Electrons at fillings 1/4, 2/5 and 4/5 of the n = 3 Landau level, above a metal gate

Spin-polarized electrons on the infinite plane are confined to the n = 3 Landau level, with ν particles per flux quantum. Lengths are in magnetic lengths ℓ, and energies in e²/ℓ. A metal plane at distance 3 gives each charge an opposite image. The pair potential is v(r) = 1/r − 1/√(r² + 36), with transform v̂(k) = 2π(1 − exp(−6k))/k. The level's form factor is F = 1 − (3/2)x + (3/8)x² − (1/48)x³, with x = k². We bound ε, the least interaction energy per particle less the uniform mean field, in this projected model.

Bounds are rounded outwards: lower ones and their terms down, and upper ones (the trial states' energies) up. Gaps and percentages come from the printed numbers.

The guiding centres Rⱼ have a structure factor s = ⟨|Σⱼ exp(ik·Rⱼ)|²⟩/N ≥ 0, averaged over angles and without the mean density's peak. Write x = k² and [f] = ∫s f exp(−x/2) dx. A particle has on average aₘ = 2ν − 2(−1)ᵐ + [Lₘ] ≥ 0 partners of relative angular momentum m, with Laguerre's Lₘ(x). The statistics make aₘ = 0 for even m. Pairs of holes can't be negative in number either, so aₘ ≥ 8 − 4/ν for odd m. With U = (1 − (3/2)x + (3/8)x² − (1/48)x³)² v̂/(4π), ε = ε₀ + [U]/2, where ε₀ = −½∫U exp(−x/2) dx = −0.288032, rounded down. Since s ≥ 0, any W ≤ U has [W] ≤ [U]. A certificate is a W whose moment the constraints bound from below. Interval arithmetic proves each inequality for all x > 0.

Those are the pair constraints. For three-fermion operators O, ⟨O†O + OO†⟩ ≥ 0 gives matrix conditions on the same unknowns. T2 is for a pair with odd m and a hole with angular momentum j about it, up to some m + j. Its diagonal is aₘ/4 + [ψ] ≥ 1, where ψ = 2(i!/(i + l)!) xˡ Lᵢ⁽ˡ⁾(x)² exp(−x/2), i = min(m, j) and l = |m − j|. T1 is for three particles, up to some total angular momentum, and starts with 3a₁ + a₃ ≥ 16 − 16/(3ν).

ν = 1/4.
W = 0.0616L₀ + 0.0304L₂ + 0.0057L₃ + 0.0299L₄ + 0.0139L₅ + 0.0459L₆ + 0.0087L₇ = 0.1961 − 0.6033x + 1.2371x²/2 − 1.4868x³/6 + 1.0924x⁴/24 − 0.472x⁵/120 + 0.1068x⁶/720 − 0.0087x⁷/5040 ≤ U

x | 0.5 | 0.8 | 2 | 4.4 | 7 | 10.2 | 15
U | 0.0811 | 0.0005 | 0.1571 | 0.0031 | 0.5651 | 1.064 | 7.141
W | 0.0208 | −0.0001 | 0.0930 | 0.0027 | 0.4942 | 1.063 | 6.075

So [W] = 0.279 − 0.3922ν + 0.0057a₃ + 0.0139a₅ + 0.0087a₇, and ε ≥ −0.28804 + 0.09047 = −0.19757.

ν = 2/5. Use T2 for m = 5 and j = 4, with ψ = (2/5)x(5 − 10x + 5x² − (5/6)x³ + (1/24)x⁴)² exp(−x/2). The optimum with pair constraints alone violates it, with a₅/4 + [ψ] = 0.597.
W = 0.0449L₀ + 0.0277L₂ + 0.0214L₄ + 0.0073L₅ + 0.0404L₆ + 0.005L₇ + 0.0072ψ = 0.1467 − 0.4549x + 0.9401x²/2 − 1.1416x³/6 + 0.8389x⁴/24 − 0.3547x⁵/120 + 0.0754x⁶/720 − 0.005x⁷/5040 + 0.0072ψ ≤ U

x | 0.5 | 0.8 | 2 | 4.7 | 7 | 10.2 | 15
U | 0.0811 | 0.0005 | 0.1571 | 0.0012 | 0.5651 | 1.064 | 7.141
W | 0.0166 | −0.0004 | 0.0683 | 0.0007 | 0.5035 | 1.062 | 7.083

So [W] = 0.2514 − 0.2934ν + 0.0055a₅ + 0.005a₇ + 0.0072(a₅/4 + [ψ] − 1), and ε ≥ −0.28804 + 0.06702 = −0.22102.

ν = 4/5.
W = 0.0674L₀ + 0.0299L₂ + 0.0076L₃ + 0.0327L₄ + 0.0172L₅ + 0.0482L₆ + 0.0101L₇ = 0.2131 − 0.6593x + 1.356x²/2 − 1.6279x³/6 + 1.1952x⁴/24 − 0.5185x⁵/120 + 0.1189x⁶/720 − 0.0101x⁷/5040 ≤ U

x | 0.5 | 0.9 | 2 | 4.1 | 7 | 9.9 | 15
U | 0.0811 | 0.0020 | 0.1571 | 0.0197 | 0.5651 | 1.149 | 7.141
W | 0.0220 | 0.0013 | 0.1048 | 0.0195 | 0.4860 | 1.145 | 5.810

So [W] = 0.05034 + 0.0076(a₃ − 3) + 0.0172(a₅ − 3) + 0.0101(a₇ − 3), and ε ≥ −0.288032 + 0.025170 = −0.262862.

Upper bounds come from Hartree–Fock states. Uniform occupation gives νε₀, and each density wave adds its direct energy less its exchange. One crystal that converged poorly is left out.

State | ν = 1/4 | ν = 2/5 | ν = 4/5
uniform occupation | −0.0720 | −0.1152 | −0.23042
stripes | −0.1592 (period 7) | −0.1926 (period 7.1) | −0.25220 (period 7)
triangular Wigner crystal | −0.1383 | −0.1714 | −0.25080 (of holes)
triangular crystal of 2-particle bubbles | −0.1697 | −0.1743 | −0.25622 (of holes)
triangular crystal of 3-particle bubbles | −0.1650 | −0.1916 | −0.24980 (of holes)
triangular crystal of 4-particle bubbles | −0.1361 | −0.1942 | −0.23885 (of holes)
triangular crystal of 5-particle bubbles | – | −0.1858 | –

Optimized lower bounds follow, first from the pair constraints up to a given m, and last with one group of them left out.

Constraints | ν = 1/4 | ν = 2/5 | ν = 4/5 | Time
s ≥ 0 alone | −0.2881 | −0.2881 | −0.28804 | –
m ≤ 1 | −0.2881 | −0.2881 | −0.28804 | 0.05 s
m ≤ 3 | −0.2881 | −0.2881 | −0.28804 | 0.04 s
m ≤ 5 | −0.2881 | −0.2881 | −0.28804 | 0.06 s
m ≤ 7 | −0.1975 | −0.2218 | −0.26281 | 0.1 s
m ≤ 11 | −0.1908 | −0.2210 | −0.26023 | 0.1 s
m ≤ 15 | −0.1906 | −0.2210 | −0.26020 | 0.1 s
m ≤ 19 | −0.1905 | −0.2210 | −0.26017 | 0.2 s
pairs and T1 to 15 | −0.1905 | −0.2156 | −0.26017 | 0.3 s
pairs and T2 to 4 | −0.1905 | −0.2210 | −0.26017 | 0.2 s
pairs and T2 to 10 | −0.1885 | −0.2125 | −0.26012 | 0.5 s
pairs and T1 to 15 and T2 to 16 | −0.1878 | −0.2105 | −0.25996 | 1.7 s
m ≤ 19 without the statistics' zeros | −0.1907 | −0.2210 | −0.26021 | –
m ≤ 19 without aₘ ≥ 0 | −0.2096 | −0.2253 | −0.26017 | –
m ≤ 19 without hole pairs | – | – | −0.26712 | –

With gaps relative to the best trial state's gain over uniform occupation:
At ν = 1/4, −0.1878 ≤ ε ≤ −0.1697 (19%); T1 and T2 close 13% of the gap that pairs leave.
At ν = 2/5, −0.2105 ≤ ε ≤ −0.1942 (21%); T1 and T2 close 39% of the gap that pairs leave.
At ν = 4/5, −0.25996 ≤ ε ≤ −0.25622 (14%); T1 and T2 close 5.3% of the gap that pairs leave.

The first amplitudes at the relaxations' optima are uncertified, and 0 means under 0.0005.

m | 1 | 3 | 5 | 7
pseudopotential Vₘ | 0.188 | 0.158 | 0.140 | 0.108
ν = 1/4: aₘ with pair constraints | 1.16 | 0 | 0 | 0
with T1 and T2 | 1.23 | 0 | 0 | 0
in the best trial state | 1.00 | 0.05 | 0.28 | 0.75
ν = 2/5: aₘ with pair constraints | 2.04 | 0.84 | 0 | 0
with T1 and T2 | 1.77 | 0.99 | 0.55 | 0.31
in the best trial state | 1.82 | 1.04 | 0.90 | 1.04
ν = 4/5: aₘ with pair constraints | 3.17 | 3.00 | 3.00 | 3.00
with T1 and T2 | 3.17 | 3.00 | 3.00 | 3.00
in the best trial state | 3.25 | 3.00 | 3.01 | 3.05